Classical Heisenberg spins on the square bilayer, with J₁, J₁′ and J₂′

The infinite square bilayer consists of the integer points (x, y, z) with z = 0 or 1, with metric R² = x² + y² + z². Each site has a classical unit vector S in three dimensions, and H = Σ J Sᵢ·Sⱼ, counting each pair once, with couplings labelled by symmetry class.

class | R² | example | pairs per site
1 | 1 | (0,0,0) to (1,0,0), Δz = 0 | 2
1′ | 1 | (0,0,0) to (0,0,1), Δz = ±1 | 1/2
2′ | 2 | (0,0,0) to (1,1,0), Δz = 0 | 2

Bound the ground-state energy per site, E₀, for (J₁, J₁′, J₂′) = (−10, 9, 5), (−3, 1, 1), (4, −3, 1) and (6, −5, 4).

The Luttinger–Tisza method relaxes |S| = 1 on every site to ⟨|S|²⟩ = 1 on average. The energy is then a quadratic form in Fourier modes, so E₀ ≥ min λ(k), where λ is the lowest eigenvalue of Λ = ½ Σ J e^(ik·r), summed over the separations r from one sublattice to another. Here k·r = ux + vy, and the sublattices are those of (0,0,0) and (0,0,1). The nonzero upper entries are
Λ₁₁ = Λ₂₂ = J₁(cos u + cos v) + 2J₂′ cos u cos v
Λ₁₂ = (1/2)J₁′

Symmetric points of the zone, with some exact eigenvalues, are:
k₁ = (0°, 0°): (4J₁ − J₁′ + 4J₂′)/2, (4J₁ + J₁′ + 4J₂′)/2
k₂ = (180°, 0°): (−J₁′ − 4J₂′)/2, (J₁′ − 4J₂′)/2
k₃ = (180°, 180°): (4J₂′ − 4J₁ − J₁′)/2, (J₁′ + 4J₂′ − 4J₁)/2

For (−10, 9, 5), in terms of each class's mean C = ⟨Sᵢ·Sⱼ⟩, the energy per site is E = −20C₁ + (9/2)C₁′ + 10C₂′ ≥ −69/2. A squared sum of the spins a, b, c, … of a cluster is never negative, and averaging it over the cluster's symmetry images constrains these means. Brackets give the classes of its pairs.
On the square a (0,0,0), b (1,0,0), c (0,1,0), d (1,1,0) [ab, ac, bd, cd in class 1; ad, bc in 2′], ⟨|b + c − a − d|²⟩ = 4 − 8C₁ + 4C₂′, so L₁ = 1 − 2C₁ + C₂′ ≥ 0. So E + 29/2 = 10L₁ + (9/2)(1 + C₁′) ≥ 0.
In floating point, λ = −29/2, −29/2, 51/2 at the symmetric points. The least found is −29/2, at k₁ and k₂.
Collinear spins at azimuth k·r + φ on the site at r (one φ for each sublattice), with k = (180°, 0°), φ = (0°, 180°), all at polar angle 90° (as whenever none is given), have C = (0, −1, −1) and E = −29/2. So E₀ = −29/2. Relative to the size of the upper bound, the gaps were 138% (bonds) and 0 (squares). The lower bound used only ⟨|S|²⟩ = 1, so it holds for every mode. The uniform mode has eigenvalue −11/2, so at magnetization M, E ≥ −29/2 + 9M², and a field h ≥ 18, which adds −hM, saturates the spins.

For (−3, 1, 1), E = −6C₁ + (1/2)C₁′ + 2C₂′ ≥ −17/2. Better, E + 9/2 = 2L₁ + 2(1 − C₁) + (1/2)(1 + C₁′) ≥ 0.
Here λ = −9/2, −5/2, 15/2 at the symmetric points. The least found is −9/2, at k₁.
Collinear spins with k = (0°, 0°), φ = (0°, 180°) have C = (1, −1, 1) and E = −9/2. So E₀ = −9/2. The gaps were 89% (bonds) and 0 (squares).

For (4, −3, 1), E = 8C₁ − (3/2)C₁′ + 2C₂′ ≥ −23/2.
On the right triangle a (0,0,0), b (1,0,0), c (0,1,0) [ab, ac in 1; bc in 2′], ⟨|2a + b + c|²⟩ = 6 + 8C₁ + 2C₂′, so L₂ = 3 + 4C₁ + C₂′ ≥ 0. So E + 15/2 = 2L₂ + (3/2)(1 − C₁′) ≥ 0.
Here λ = 17/2, −7/2, −15/2 at the symmetric points. The least found is −15/2, at k₃.
Collinear spins with k = (180°, 180°), φ = (0°, 0°) have C = (−1, 1, 1) and E = −15/2. So E₀ = −15/2. The gaps were 53% (bonds) and 0 (squares).

For (6, −5, 4), E = 12C₁ − (5/2)C₁′ + 8C₂′ ≥ −45/2.
On the sites of L₁, ⟨|a + b + c + d|²⟩ = 4 + 8C₁ + 4C₂′, so L₃ = 1 + 2C₁ + C₂′ ≥ 0. So E + 21/2 = 6L₃ + (5/2)(1 − C₁′) + 2(1 + C₂′) ≥ 0.
Here λ = 35/2, −21/2, −13/2 at the symmetric points. The least found is −21/2, at k₂.
Collinear spins with k = (180°, 0°), φ = (0°, 0°) have C = (0, 1, −1) and E = −21/2. So E₀ = −21/2. The gaps were 114% (bonds) and 0 (squares).